Casimir bounds for a Heisenberg magnet on a star with four arms

Site i has spin sᵢ and spin vector Sᵢ (ħ = 1). Enclose the lowest eigenvalue E₀ of
  (a) H = 3S₁·S₂ + 3S₁·S₃ + 2S₁·S₄ + 2S₁·S₅, with all spins 1
  (b) H = S₁·S₂ + S₁·S₃ + S₁·S₄ + S₁·S₅, with spin 2 on site 1; 3/2 on sites 2, 3, 4 and 5
  (c) H = 2S₁·S₂ + 2S₁·S₃ + S₁·S₄ + S₁·S₅, with all spins 1/2

(a) Giving each term its own lowest eigenvalue, E₀ ≥ −20. Larger blocks can do better, and the addition of angular momenta solves some of them.

If the spins of two groups of sites add up to p ≥ q, the scalar product of their spin vectors is at least −q(p + 1). Allowing stars (a site with some of its neighbours), write H as the sum of the left sides in
  S₁·(S₂ + S₃) ≥ −1·3 = −3
  2S₁·(S₂ + S₃ + S₄ + S₅) ≥ −2·1·5 = −10
The shared terms add up: 1 + 2 = 3 for S₁·S₂, S₁·S₃. So E₀ ≥ −13.

For an upper bound, take the state with
  S₂ + S₃ + S₄ + S₅ (spin 4) and S₁ coupled to spin 3 up, with scalar product −5 and ⟨S₁ᶻ⟩ = −3/4, ⟨S₂ᶻ⟩ = ⟨S₃ᶻ⟩ = ⟨S₄ᶻ⟩ = ⟨S₅ᶻ⟩ = 15/16
In a group of sites at its largest spin p, Sᵢ acts as sᵢ/p times the group's spin, and an inner bond gives sᵢsⱼ. The moments follow from a rule: if spins p and q are coupled to total spin S with Sᶻ = S, the first has the mean z component [S(S+1) + p(p+1) − q(q+1)]/(2S + 2). This gives ⟨H⟩ = 3·(−5/4) + 3·(−5/4) + 2·(−5/4) + 2·(−5/4) = −25/2 = −12.5.

Hence −13 ≤ E₀ ≤ −12.5, a gap of 4.0% of the trial energy's depth below the spectrum's mean (at 0). Numerically (uncertified) E₀ ≈ −12.5967, so the lower bound has 81% of the slack.

(b) Term by term, E₀ ≥ −18.

Allowing stars, write H as the sum of the left sides in
  S₁·(S₂ + S₃ + S₄ + S₅) ≥ −2·7 = −14
So E₀ ≥ −14.

For an upper bound, take the state with
  S₂ + S₃ + S₄ + S₅ (spin 6) and S₁ coupled to spin 4 up, with scalar product −14 and ⟨S₁ᶻ⟩ = −8/5, ⟨S₂ᶻ⟩ = ⟨S₃ᶻ⟩ = ⟨S₄ᶻ⟩ = ⟨S₅ᶻ⟩ = 7/5
This gives ⟨H⟩ = −7/2 − 7/2 − 7/2 − 7/2 = −14. The bounds meet, so E₀ = −14.

(c) Term by term, E₀ ≥ −9/2.

Allowing stars, write H as the sum of the left sides in
  S₁·(S₂ + S₃) ≥ −(1/2)·2 = −1
  S₁·(S₂ + S₃ + S₄ + S₅) ≥ −(1/2)·3 = −3/2
Here 1 + 1 = 2 for S₁·S₂, S₁·S₃. So E₀ ≥ −5/2 = −2.5.

For an upper bound, take the state with
  S₂ + S₃ + S₄ + S₅ (spin 2) and S₁ coupled to spin 3/2 up, with scalar product −3/2 and ⟨S₁ᶻ⟩ = −3/10, ⟨S₂ᶻ⟩ = ⟨S₃ᶻ⟩ = ⟨S₄ᶻ⟩ = ⟨S₅ᶻ⟩ = 9/20
This gives ⟨H⟩ = 2·(−3/8) + 2·(−3/8) − 3/8 − 3/8 = −9/4 = −2.25.

Hence −2.5 ≤ E₀ ≤ −2.25, a gap of 11% of the trial energy's depth below the spectrum's mean (at 0). Numerically E₀ ≈ −2.3508, so the lower bound has 60% of the slack.